An electron in an island with two mirror planes and 9 facets

In nm, the crystal is cut out by z ≥ 0, x ≤ 4, x + y ≤ 5 and x + z ≤ 6, with their images under sign changes of x and y. Bound the lowest eigenvalue λ of the continuum −∇² with hard walls, and the confinement energy 38.1λ/m meV for an effective mass of m = 0.067 electron masses.

Bounds are rounded outwards (lower ones down, upper ones up). Gaps, percentages and energies in meV come from the printed bounds.

facet | copies | corners | area | distance from (0, 0, 5/2) | copies×area/distance
z = 0 | 1 | (−4, −1, 0), (0, −5, 0), (4, −1, 0), (4, 1, 0), (0, 5, 0), (−4, 1, 0) | 48 | 5/2 | 96/5
x = 4 | 2 | (4, −1, 0), (4, 1, 0), (4, 1, 2), (4, −1, 2) | 4 | 4 | 2
x + y = 5 | 4 | (4, 1, 0), (0, 5, 0), (0, 5, 6), (4, 1, 2) | 16√2 | 5√2/2 | 128/5
x + z = 6 | 2 | (4, −1, 2), (4, 1, 2), (0, 5, 6), (0, −5, 6) | 24√2 | 7√2/4 | 192/7

The volume is 40 + 32/3 + 320/3 + 56 = 640/3, and a ball of that volume has a lower level (Faber–Krahn), so λ ≥ 0.7183. A trial state that is constant on scaled copies of the surface gives λ ≤ π²Σ(area/distance)/(3×volume) ≈ π²×74.229/(3×213.33), at most 1.145.

The section at height z has the area S = 48 for 0 ≤ z ≤ 2 and 48 + 4z − 2z² for 2 ≤ z ≤ 6. By Faber–Krahn in the plane it costs at least V = (2.4048255…)²π/S, so the lowest level of −f″ + Vf is a lower bound. With each slab's least V, integrate −f″ + Vf = 0.73f downwards from f(6) = 0:

down to z | largest S | V ≥ | −f′/f
5.6 | 7.680 | 2.36 | 2.71
5.2 | 14.72 | 1.23 | 1.41
4.8 | 21.12 | 0.860 | 0.938
4.4 | 26.88 | 0.675 | 0.666
4 | 32.00 | 0.567 | 0.473
3.6 | 36.48 | 0.498 | 0.318
3.2 | 40.32 | 0.450 | 0.181
2.8 | 43.52 | 0.417 | 0.050
2.4 | 46.08 | 0.394 | −0.085
2 | 48.00 | 0.378 | −0.237
1.6 | 48.00 | 0.378 | −0.421
1.2 | 48.00 | 0.378 | −0.682
0.8 | 48.00 | 0.378 | −1.14
0.4 | 48.00 | 0.378 | −2.41
0 | 48.00 | 0.378 | −139

With no node, λ ≥ 0.73. Among states even under x → −x and y → −y, Liu's Crouzeix–Raviart bound (9285 faces) puts the first two levels above 0.816 and 1.66. Given the second, Lehmann–Goerisch turns each Ritz upper bound into a lower one, here with polynomials on 75 tetrahedra:

degree | functions | lower | upper | gap/upper | time
2 | 95 | 0.875 | 0.905 | 3.3% | 10 ms
3 | 324 | 0.89030 | 0.89106 | 0.085% | 30 ms
4 | 774 | 0.890675 | 0.890747 | 0.0081% | 80 ms
6 | 2637 | 0.8907136 | 0.8907208 | 0.00081% | 0.5 s

With 0.8907136 ≤ λ ≤ 0.8907208, the energy is 506.510 to 506.515 meV, of which Faber–Krahn proves 81% and the slices 82%. The lowest level that is odd under x → −x lies in [1.74221, 1.74302], by the same method, so it is 484.20 to 484.67 meV higher. The lowest level that is odd under y → −y lies in [1.42356, 1.42385], by the same method, so it is 303.00 to 303.18 meV higher.